A particle in a polyomino of 19 squares

· · A B · · ·
· · C D · · ·
E F G H I J K
L M N · · · O
P Q R · · · ·
S · · · · · ·

A to S are unit squares. Bound the lowest eigenvalue λ of the continuum −∇² in the lettered region, with ψ = 0 on its walls. Which shared edges matter most to the lower bound?

Bounds are rounded outwards (lower ones down, upper ones up). Gaps and losses come from the printed bounds.

Enlarging the region lowers λ, so the enclosing 7×6 box gives λ ≥ π²(1/49 + 1/36) ≥ 0.4755. Rounding it into a disc of the same area 19 also lowers it (Faber–Krahn), so λ ≥ 2.4048²π/19 ≥ 0.9562. Along a wall-to-wall chord of length ℓ, the kinetic energy is at least π²/ℓ² per unit probability. Summed over the axis-parallel chords through a point, 1/ℓ² is 1/49 + 1/25 = 74/1225 in G; 1/49 + 1/16 = 65/784 in E; 1/49 + 1/9 = 58/441 in F and H; 1/25 + 1/9 = 34/225 in N and R; 1/16 + 1/9 = 25/144 in L and P; 1/9 + 1/9 = 2/9 in M and Q; and no less in A, B, C, D, I, J, K, O and S. So λ ≥ 74π²/1225 ≥ 0.5962.

The inscribed 3×3 rectangle EFGLMNPQR gives λ ≤ 2π²/9 ≤ 2.194. A better trial state mixes the normalized ground states of two rectangles, each extended by zero: u₁ on EFGLMNPQR (3×3, level 2.194) and u₂ on ABCDGH (2×3, level 3.565). Where they overlap, (∫uᵢuⱼ, ∫∇uᵢ·∇uⱼ) is (0.0203, −0.161) for u₁u₂. These are rounded to the safe side, and ψ = 20u₁ + 3u₂ has ∫ψ² ≥ 411.436 and ∫|∇ψ|² ≤ 890.365, so λ ≤ 2.165.

Hersch's method gives each shared edge its own number p, and adds p∫ψ² over that edge to the energy on one side and −p∫ψ² on the other, which changes nothing in total. Each square then separates into intervals with these Robin coefficients at their ends (∞ at walls), and λ is at least the lowest square's level. The table gives each interval's two coefficients and its ground state, with rounded constants and coordinates measured within the square, and adds up the exact levels, each rounded down.

square | x ends: ground state | y ends: ground state | level ≥
A | (∞, −0.07): sin(1.52x) | (−1.12, ∞): sinh(0.607(1−y)) | 2.325 − 0.369 = 1.956
B | (0.07, ∞): sin(1.61(1−x)) | (−1.2, ∞): sinh(0.790(1−y)) | 2.605 − 0.625 = 1.980
C | (∞, 0.33): sin(1.76x) | (−1.07, 1.12): sinh(1.06(1−y) + 1.8) | 3.085 − 1.131 = 1.954
D | (−0.33, ∞): sin(1.33(1−x)) | (−0.43, 1.2): sin(0.449(1−y) + 0.36) | 1.761 + 0.201 = 1.962
E | (∞, −0.69): sin(0.935x) | (−0.61, ∞): sin(1.04(1−y)) | 0.874 + 1.082 = 1.956
F | (0.69, −0.14): cos(0.618x − 0.84) | (−0.41, ∞): sin(1.26(1−y)) | 0.381 + 1.575 = 1.956
G | (0.14, 1.24): cos(1.02x − 0.14) | (0.11, 1.07): cos(0.956y − 0.11) | 1.038 + 0.914 = 1.952
H | (−1.24, 2.81): sinh(1.14(1−x) + 0.43) | (∞, 0.43): sin(1.80y) | −1.291 + 3.256 = 1.965
I | (−2.81, 2.81): exp(−2.81x) | (∞, ∞): sin(πy) | −7.897 + 9.869 = 1.972
J | (−2.81, 2.06): cosh(2.81(1−x) + 0.93) | (∞, ∞): sin(πy) | −7.914 + 9.869 = 1.955
K | (−2.06, ∞): sinh(1.98(1−x)) | (2.83, ∞): sin(2.43(1−y)) | −3.935 + 5.913 = 1.978
L | (∞, −0.68): sin(0.949x) | (0.56, 0.61): cos(1.03y − 0.50) | 0.900 + 1.063 = 1.963
M | (0.68, 0.43): cos(1.00x − 0.60) | (0.63, 0.41): cos(0.973y − 0.57) | 1.003 + 0.947 = 1.950
N | (−0.43, ∞): sin(1.24(1−x)) | (0.7, −0.11): cos(0.653y − 0.82) | 1.527 + 0.426 = 1.953
O | (∞, ∞): sin(πx) | (∞, −2.83): sinh(2.81y) | 9.869 − 7.894 = 1.975
P | (∞, −0.41): sin(1.26x) | (2.83, −0.56): sin(0.621y + 0.22) | 1.575 + 0.385 = 1.960
Q | (0.41, 0.6): cos(0.961x − 0.40) | (∞, −0.63): sin(1.02y) | 0.923 + 1.031 = 1.954
R | (−0.6, ∞): sin(1.05(1−x)) | (∞, −0.7): sin(0.921y) | 1.108 + 0.847 = 1.955
S | (∞, ∞): sin(πx) | (∞, −2.83): sinh(2.81y) | 9.869 − 7.894 = 1.975

Hence λ ≥ 1.950, set by M. Subdividing tightens this. Each row below uses the optimal p on its grid for the lower bound, and Rayleigh–Ritz with piecewise biquadratic functions for the upper one. Graded parts grow as 1:3:5:… from both ends.

parts per side | numbers p | functions | lower | upper | gap/upper | time
1 | 24 | 49 | 1.955 | 2.097 | 6.8% | 5 ms
2 equal | 124 | 249 | 2.023 | 2.085 | 3.0% | 20 ms
4 equal | 552 | 1105 | 2.054 | 2.081 | 1.3% | 50 ms
8 equal | 2320 | 4641 | 2.068 | 2.080 | 0.58% | 0.2 s
8 graded | 2320 | 4641 | 2.0721 | 2.0783 | 0.30% | 0.2 s
16 graded | 9504 | 19009 | 2.0763 | 2.0781 | 0.087% | 1.1 s

The certificate's 1.950 closes 89% of the gap between Faber–Krahn's 0.9562 and the upper bound 2.0781.

The undivided squares give 1.955 with optimal p. Here one edge at a time is held at p = 0, a plain Neumann cut, and the others are re-optimized.

edge | size of its best p | λ ≥ | loss
L–M | 0.68 | 1.809 | 0.146
M–Q | 0.63 | 1.823 | 0.132
G–H | 1.25 | 1.831 | 0.124
C–G | 1.07 | 1.850 | 0.105
M–N | 0.43 | 1.872 | 0.083
F–M | 0.41 | 1.877 | 0.078
P–S | 2.83 | 1.905 | 0.050
N–R | 0.70 | 1.915 | 0.040
E–F | 0.69 | 1.916 | 0.039
Q–R | 0.60 | 1.926 | 0.029
E–L | 0.61 | 1.926 | 0.029
L–P | 0.56 | 1.928 | 0.027
H–I | 2.81 | 1.936 | 0.019
P–Q | 0.41 | 1.937 | 0.018

No other edge costs more than the last row. The largest p, 2.83 at K–O (tied with one other), isn't the most needed: its two squares hold <0.1% of the best trial state, and those of L–M hold 44%.